Counting the levels of the Deutsch potential

In the continuum in three dimensions, H = −½∇² + V(r) in atomic units, with V(r) = −(1 − e^(−0.25r))/r. For E = −0.005, −0.009 and −0.02, limit the number N(ℓ) of levels below E with angular momentum ℓ, and the total Σ(2ℓ + 1)N(ℓ).

Limits and their constants are rounded outwards to the digits shown (lower ones down, upper ones up), before being turned into whole counts. The tables' limits come from the printed numbers.

In t = ln r, N(ℓ) counts the levels of −d²/dt² − q below −λ², where λ = ℓ + ½ and q = r²(E − V)/0.5. At E = −0.005, q = r(2 − 0.01r − 2e^(−0.25r)), which peaks at r ≈ 100 and vanishes at 200. As q ≤ 100 ≤ 10.5², only ℓ ≤ 9 can count (Hardy). Each nodal interval needs its own share of ∫q₊^p dt, where q₊ = max(q, 0) (Bargmann for p = 1, otherwise Glaser–Martin–Grosse–Thirring):
∫q₊ dt ≈ 192.00001, times 1/2, gives N ≤ 96.01/λ
∫q₊² dt ≈ 13226, times 3/16, gives N ≤ 2480/λ³
∫q₊⁴ dt ≈ 9.1359×10⁷, times 945/8192, gives N ≤ 10540000/λ⁷
∫√q₊ dt ≈ 27.839, times 2/π, gives N ≤ 17.73, as V is monotonic (Calogero–Cohn)
Solvable wells in t, with y ∝ r^b, give both limits. Morse's c + A(2y − y²) has ⌈(√A − √(λ² − c))/|b| − ½⌉ levels. A negative count means none. Interval arithmetic proves:
(a) Aimed at ℓ = 0, y = r/100 allows q ≥ −2.95 + 100(2y − y²), so N ≥ ⌈9.500 − √(λ² + 2.95)⌉.
(b) Aimed at ℓ = 0, y = r/100 allows q ≤ 100(2y − y²), so N ≤ ⌈9.500 − λ⌉.
The table has the three integral limits that depend on λ, which are to be rounded down, and the lettered ones, which are to be rounded up. Then come the range that all the limits prove, Calogero and Cohn's included, and the true N from a validated node count.
ℓ | p=1 | p=2 | p=4 | (a) | (b) | proved | N
0 | 192.1 | 19900 | 1350000000 | 7.71 | 9.00 | 8–9 | 9
1 | 64.1 | 735 | 617000 | 7.21 | 8.00 | 8 | 8
2 | 38.5 | 159 | 17300 | 6.46 | 7.00 | 7 | 7
3 | 27.5 | 57.9 | 1640 | 5.60 | 6.00 | 6 | 6
4 | 21.4 | 27.3 | 283 | 4.68 | 5.00 | 5 | 5
5 | 17.5 | 14.91 | 69.3 | 3.73 | 4.00 | 4 | 4
6 | 14.8 | 9.04 | 21.6 | 2.77 | 3.00 | 3 | 3
7 | 12.9 | 5.88 | 7.90 | 1.80 | 2.00 | 2 | 2
8 | 11.3 | 4.04 | 3.29 | 0.82 | 1.00 | 1 | 1
9 | 10.2 | 2.90 | 1.51 | −0.16 | 0.00 | 0 | 0
The total, 285, is bracketed by 8 + 24 + 35 + 42 + 45 + 44 + 39 + 30 + 17 = 284 and 9 + 24 + 35 + 42 + 45 + 44 + 39 + 30 + 17 = 285. For ℓ ≤ 9, Bargmann alone allows 1878, and all the integrals 841.

At E = −0.009, q = r(2 − 0.018r − 2e^(−0.25r)), which peaks at r ≈ 56 and vanishes at 111. As q ≤ 55.56 ≤ 7.5², only ℓ ≤ 6 can count. The integrals are about 103.11, 4012.4, 8653400 and 19.821, so N ≤ 51.56/λ, 752.4/λ³, 998300/λ⁷ and 12.62.
(a) Aimed at ℓ = 0, y = r/56 allows q ≥ −3.24 + 58(2y − y²), so N ≥ ⌈7.115 − √(λ² + 3.24)⌉.
(b) Aimed at ℓ = 4, y = r/56 allows q ≤ 0.69 + 55(2y − y²), so N ≤ ⌈6.917 − √(λ² − 0.69)⌉ for λ² > 0.69.
(c) Aimed at ℓ = 0, y = r/60 allows q ≤ 59(2y − y²), so N ≤ ⌈7.182 − λ⌉.
ℓ | p=1 | p=2 | p=4 | (a) | (b) | (c) | proved | N
0 | 103.2 | 6020 | 128000000 | 5.24 | none | 6.69 | 6–7 | 6
1 | 34.4 | 223 | 58500 | 4.77 | 5.67 | 5.69 | 5–6 | 5
2 | 20.7 | 48.2 | 1640 | 4.03 | 4.56 | 4.69 | 5 | 5
3 | 14.8 | 17.6 | 156 | 3.17 | 3.52 | 3.69 | 4 | 4
4 | 11.5 | 8.26 | 26.8 | 2.26 | 2.50 | 2.69 | 3 | 3
5 | 9.38 | 4.53 | 6.56 | 1.32 | 1.49 | 1.69 | 2 | 2
6 | 7.94 | 2.74 | 2.04 | 0.37 | 0.48 | 0.69 | 1 | 1
The total, 136, is bracketed by 6 + 15 + 25 + 28 + 27 + 22 + 13 = 136 and 7 + 18 + 25 + 28 + 27 + 22 + 13 = 140.

At E = −0.02, q = r(2 − 0.04r − 2e^(−0.25r)), which peaks at r ≈ 25 and vanishes at 50.0. As q ≤ 24.91 ≤ 5.5², only ℓ ≤ 4 can count. The integrals are about 42.00003, 741.81, 327074 and 12.059, so N ≤ 21.01/λ, 139.1/λ³, 37740/λ⁷ and 7.68.
(a) Aimed at ℓ = 3, y = r/25 allows q ≥ −5.12 + 30(2y − y²), so N ≥ ⌈4.977 − √(λ² + 5.12)⌉.
(b) Aimed at ℓ = 0, y = (r/27)^(5/4) allows q ≥ −0.59 + 25(2y − y²), so N ≥ ⌈3.500 − 4√(λ² + 0.59)/5⌉.
(c) Aimed at ℓ = 0, y = r/25 allows q ≤ 25(2y − y²), so N ≤ ⌈4.500 − λ⌉.
ℓ | p=1 | p=2 | p=4 | (a) | (b) | (c) | proved | N
0 | 42.1 | 1120 | 4840000 | 2.65 | 2.76 | 4.00 | 3–4 | 4
1 | 14.1 | 41.3 | 2210 | 2.26 | 2.15 | 3.00 | 3 | 3
2 | 8.41 | 8.91 | 61.9 | 1.60 | 1.40 | 2.00 | 2 | 2
3 | 6.01 | 3.25 | 5.87 | 0.80 | 0.63 | 1.00 | 1 | 1
4 | 4.67 | 1.53 | 1.01 | −0.06 | −0.16 | 0.00 | 0 | 0
The total, 30, is bracketed by 3 + 9 + 10 + 7 = 29 and 4 + 9 + 10 + 7 = 30.